Completing the square for a well between two plateaus

(a) A particle on the line has H = −d²/dx² + V with V = 12 tanh⁴x − (1/4) tanh x (ħ²/2m = 1). E₀ is its lowest energy. Bound E₀ from below by factorizing H, and from above by a trial state.
(b) As in (a), with V = 20 tanh⁴x − (1/4) tanh x.
(c) As in (a), with V = 60 tanh⁴x − (1/4) tanh x.

Bounds are rounded outwards (lower ones down, upper ones up). Gaps, and the percentages by which bounds miss, come from the rounded numbers as printed.

(a) Put t = tanh x ∈ (−1, 1), so that t′ = 1 − t² and V = 12t⁴ − t/4, which tends to 49/4 on the left and 47/4 on the right.

For real W(x), integrating ‖ψ′ + Wψ‖² by parts gives H = A†A + U, with A = d/dx + W and U = V + W′ − W². As A†A ≥ 0, E₀ ≥ inf U, and a number lies under U if the difference can be written with no negative term.

With W = at, U = 12t⁴ − (a² + a)t² − t/4 + a, and inf U is largest near a = 1.79. For W = 3t/2,
  W′ = 3/2 − 3t²/2 and W² = 9t²/4
  U = 12t⁴ − 15t²/4 − t/4 + 3/2
  U − 11/10 = 12t⁴ − 15t²/4 − t/4 + 2/5 = 12(t² − 1/6)² + (1/4)(t − 1/2)² + 1/240 ≥ 0
so E₀ ≥ 11/10 = 1.1.

Upper bound. The mean energy of any trial state is at least E₀. Take ψ = φ = (sech x)^(5/2), so that ψ′/φ = −5t/2. Averaging over the normalized φ², (n + 5)⟨tⁿ⁺¹⟩ = n⟨tⁿ⁻¹⟩, so ⟨t⟩ = 0, ⟨t²⟩ = 1/6 and ⟨t⁴⟩ = 1/16. Then
  kinetic = ⟨25t²/4⟩ = 25/24
  potential = ⟨12t⁴ − t/4⟩ = 3/4
and E₀ ≤ 25/24 + 3/4 = 43/24 < 1.792.

So 1.100 ≤ E₀ ≤ 1.792, a gap of 38% of the zero-point energy (1.80). Numerically (uncertified) E₀ ≈ 1.7682. On the same scale the lower bound misses it by 37%, and the upper by 1.3%. In the numerical state, ⟨A†A⟩ makes up 21% of E₀ − 11/10 and ⟨U − 11/10⟩ the other 79%.

(b) Put t = tanh x ∈ (−1, 1), so that t′ = 1 − t² and V = 20t⁴ − t/4, which tends to 81/4 on the left and 79/4 on the right.

With W = at, U = 20t⁴ − (a² + a)t² − t/4 + a, and inf U is largest near a = 2.21. For W = 2t,
  W′ = 2 − 2t² and W² = 4t²
  U = 20t⁴ − 6t² − t/4 + 2
  U − 7/5 = 20t⁴ − 6t² − t/4 + 3/5 = 20(t² − 1/6)² + (2/3)(t − 3/16)² + 121/5760 ≥ 0
so E₀ ≥ 7/5 = 1.4.

With W = bt³ + at, U = −b²t⁶ + (−2ab − 3b + 20)t⁴ + (−a² − a + 3b)t² − t/4 + a, and inf U is largest near a = 2.17 and b = 2.04. For W = 2t³ + 13t/6,
  W′ = −6t⁴ + 23t²/6 + 13/6 and W² = 4t⁶ + 26t⁴/3 + 169t²/36
  U = −4t⁶ + 16t⁴/3 − 31t²/36 − t/4 + 13/6
  U − 523/256 = −4t⁶ + 16t⁴/3 − 31t²/36 − t/4 + 95/768 = (t − 3/8)²[(t + 3/8)²[4(t + 1)(1 − t) + 5/24] + 907/4608] + (629/3072)(t − 1/4)² ≥ 0
so E₀ ≥ 523/256 > 2.042.

Upper bound. Take ψ = φ = sech³x, so that ψ′/φ = −3t. Averaging over the normalized φ², (n + 6)⟨tⁿ⁺¹⟩ = n⟨tⁿ⁻¹⟩, so ⟨t⟩ = 0, ⟨t²⟩ = 1/7 and ⟨t⁴⟩ = 1/21. Then
  kinetic = ⟨9t²⟩ = 9/7
  potential = ⟨20t⁴ − t/4⟩ = 20/21
and E₀ ≤ 9/7 + 20/21 = 47/21 < 2.239.

So 2.042 ≤ E₀ ≤ 2.239, a gap of 8.8% of the zero-point energy (2.24). Numerically (uncertified) E₀ ≈ 2.2111. On the same scale the lower bounds 1.400 and 2.042 miss it by 36% and 7.5%, and the upper by 1.2%. In the numerical state, and for the last W, ⟨A†A⟩ makes up 2% of E₀ − 523/256 and ⟨U − 523/256⟩ the other 98%.

(c) Put t = tanh x ∈ (−1, 1), so that t′ = 1 − t² and V = 60t⁴ − t/4, which tends to 241/4 on the left and 239/4 on the right.

With W = at, U = 60t⁴ − (a² + a)t² − t/4 + a, and inf U is largest near a = 3.41. For W = 3t,
  W′ = 3 − 3t² and W² = 9t²
  U = 60t⁴ − 12t² − t/4 + 3
  U − 13/6 = 60t⁴ − 12t² − t/4 + 5/6 = (t − 1/3)²[60(t + 1/3)² + 1/3] + t² + (1/18 − t/36) ≥ 0
so E₀ ≥ 13/6 > 2.166.

With W = bt³ + at, U = −b²t⁶ + (−2ab − 3b + 60)t⁴ + (−a² − a + 3b)t² − t/4 + a, and inf U is largest near a = 3.42 and b = 4.09. For W = 4t³ + 17t/5,
  W′ = −12t⁴ + 43t²/5 + 17/5 and W² = 16t⁶ + 136t⁴/5 + 289t²/25
  U = −16t⁶ + 104t⁴/5 − 74t²/25 − t/4 + 17/5
  U − 16/5 = −16t⁶ + 104t⁴/5 − 74t²/25 − t/4 + 1/5 = (t − 3/10)²[(t + 3/10)²[16(t + 1)(1 − t) + 48/25] + 247/625] + (241/12500 − 161t/12500) ≥ 0
so E₀ ≥ 16/5 = 3.2.

Upper bound. Take ψ = φ = sech⁵x, so that ψ′/φ = −5t. Averaging over the normalized φ², (n + 10)⟨tⁿ⁺¹⟩ = n⟨tⁿ⁻¹⟩, so ⟨t⟩ = 0, ⟨t²⟩ = 1/11 and ⟨t⁴⟩ = 3/143. Then
  kinetic = ⟨25t²⟩ = 25/11
  potential = ⟨60t⁴ − t/4⟩ = 180/143
and E₀ ≤ 25/11 + 180/143 = 505/143 < 3.532.

So 3.200 ≤ E₀ ≤ 3.532, a gap of 9.5% of the zero-point energy (3.49). Numerically (uncertified) E₀ ≈ 3.4713. On the same scale the lower bounds 2.166 and 3.200 miss it by 37% and 7.8%, and the upper by 1.7%. In the numerical state, and for the last W, ⟨A†A⟩ makes up 2% of E₀ − 16/5 and ⟨U − 16/5⟩ the other 98%.